The 3sσ level of NaH¹¹⁺ at R = 1 bohr

An electron in ℝ³ has H = −½Δ − 11/r_A − 1/r_B in atomic units, with A and B fixed 1 apart. In ξ = r_A+r_B and η = r_B−r_A, 3sσ has axial angular momentum m = 0, 2 nodes in ξ and no node in η. We enclose the 3sσ eigenvalue E.

Bounds are rounded outwards (lower ones down, upper ones up). Gaps and percentages come from the printed numbers, unless stated otherwise.

At R = 0 the level is the 3s state of charge 12, at −8. At large R, 3sσ becomes A's n = 3 parabolic state with n₁ = 2, n₂ = 0, at −121/18.

With E = −2p², 2r_Ar_B(H−E) splits into
X = −∂(ξ²−1)∂ + p²(ξ²−1) − 12ξ on ξ > 1 and Y = −∂(1−η²)∂ + p²(1−η²) − 10η on |η| < 1.
Let α be X's third eigenvalue, and β Y's lowest. Both grow with p, and they cancel at the p of 3sσ. So any p and λ with α ≥ λ ≥ −β prove E ≥ −2p², and the reverse inequalities prove the reverse.

For a lower bound take p = 1.91 and λ = 4.9, and put ν = 12/2p = 600/191 and x = 3.82(ξ−1). Expand in Laguerre functions, f = e^(−x/2) Σ cₖLₖ(x). X is the diagonal 7.64(k+1/2) − ν(ν−1) − 12, plus D†D with D = x d/dx + x/2 − 409/191. D†D is a sum of squares that link neighbouring k. Dropping the squares that reach k ≥ 4 can only lower X − 4.9. It leaves a diagonal tail ≥ 10.7 and this form, exact in the proof and rounded here:
−19.81c₀² − 12.17c₁² − 4.527c₂² + 3.113c₃² + (2.141c₀ + c₁)² + (1.141c₁ + 2c₂)² + (0.1414c₂ + 3c₃)².
Gaussian elimination, here and below on the exact form, gives the pivots −15.2 (c₀), −9.56 (c₁), 0.0381 (c₂), 7.39 (c₃). Each negative one counts an eigenvalue under λ, and with 2 negative pivots, α ≥ 4.9.

On series Σ (2l+1)uₗPₗ(η) of Legendre polynomials, Y + 4.9 has the form Σ [(2l+1)(l²+l−5.1)uₗ² + 10(l+1)(uₗ−uₗ₊₁)² + 3.6481(l+1)(l+2)(uₗ−uₗ₊₂)²/(2l+3)]. Dropping the squares that reach l ≥ 6 leaves a tail ≥ 36.9 and this symmetric 6×6 band matrix:
l | diagonal | to l+1 | to l+2 | pivot
0 | 7.332 | −10 | −2.432 | 7.33
1 | 25.08 | −20 | −4.378 | 11.4
2 | 63.19 | −30 | −6.254 | 14.9
3 | 130.8 | −40 | −8.107 | 27.1
4 | 230.4 | −50 | – | 110
5 | 332.0 | – | – | 289
With no negative pivot, β ≥ −4.9 and E ≥ −2(1.91)² ≥ −7.297.

For an upper bound keep every square, but set the coefficients with k ≥ 4 or l ≥ 6 to zero, which can only raise α and β. At p = 1.9, λ = 4.8 and ν = 60/19, X − 4.8 gives
−19.81c₀² − 12.21c₁² − 4.614c₂² + 2.986c₃² + (2.158c₀ + c₁)² + (1.158c₁ + 2c₂)² + (0.1579c₂ + 3c₃)² + (−0.8421c₃)²,
with pivots −15.2 (c₀), −9.57 (c₁), −0.0289 (c₂), 20.5 (c₃), so α < 4.8. Y + 4.8 gives Σ [(2l+1)(l²+l−5.2)uₗ² + 10(l+1)(uₗ−uₗ₊₁)² + 3.61(l+1)(l+2)(uₗ−uₗ₊₂)²/(2l+3)], which is about −2.3 at (u₀, u₁, u₂, u₃, u₄, u₅) = (11, 7, 3, 1, 0, 0). So β < −4.8 and E < −7.220.

Keeping N Laguerre and L Legendre terms, and tuning p, gives these bounds on E. The spreads are the distances between the two bounds on α, and on β, at the true p.
N | L | α spread | β spread | lower | upper | gap/(−E) | time
0 | 0 | – | – | −12.8 | none | – | 5 ms
4 | 2 | 0.0009 | 6 | −9.15 | −6.48 | 37% | 7 ms
4 | 4 | 0.0009 | 0.4 | −7.45 | −7.24 | 2.9% | 6 ms
4 | 6 | 0.0009 | 0.003 | −7.2672 | −7.2654 | 0.025% | 7 ms
5 | 8 | 6×10⁻⁵ | 5×10⁻⁶ | −7.265755 | −7.265726 | 0.00040% | 7 ms
6 | 8 | 6×10⁻⁶ | 5×10⁻⁶ | −7.2657431 | −7.2657386 | 6.2×10⁻⁵% | 8 ms
8 | 10 | 8×10⁻⁸ | 2×10⁻⁹ | −7.265739851 | −7.265739814 | 5.1×10⁻⁷% | 7 ms
The first row, with no squares, solves 10p + 6/p − 36/p² = 22. With long cuts but one whole group of squares omitted, the bound is −9.28 without D†D (28% too low), −8.55 without 10(1−η) (18% too low) and −7.83 without p²(1−η²) (7.8% too low).

Uncertified, the eigenfunctions of X and Y for 3sσ have ⟨ξ⟩ = 2.094, ⟨ξ²⟩ = 5.372, ⟨η⟩ = 0.815 and ⟨η²⟩ = 0.697. So ⟨1/r_A⟩ = 2(2.094 + 0.815)/(5.372 − 0.697) = 1.24, ⟨1/r_B⟩ = 2(2.094 − 0.815)/(5.372 − 0.697) = 0.547. Their unrounded values give ⟨−½Δ⟩ = 6.97 and, by the virial theorem, dE/dR = 0.30.

Changing B's charge at R = 1, cuts that reach a gap of 0.01% before rounding give:
Z_B | p | N | L | E
0 | 1.8 | 3 | 7 | [−6.7223, −6.7222]
0.25 | 1.9 | 3 | 7 | [−6.8577, −6.8570]
0.5 | 1.9 | 4 | 7 | [−6.9933, −6.9930]
0.75 | 1.9 | 4 | 7 | [−7.1294, −7.1290]
1 | 1.9 | 4 | 7 | [−7.2660, −7.2655]
1.25 | 1.9 | 4 | 7 | [−7.4031, −7.4024]
1.5 | 1.9 | 4 | 7 | [−7.5405, −7.5397]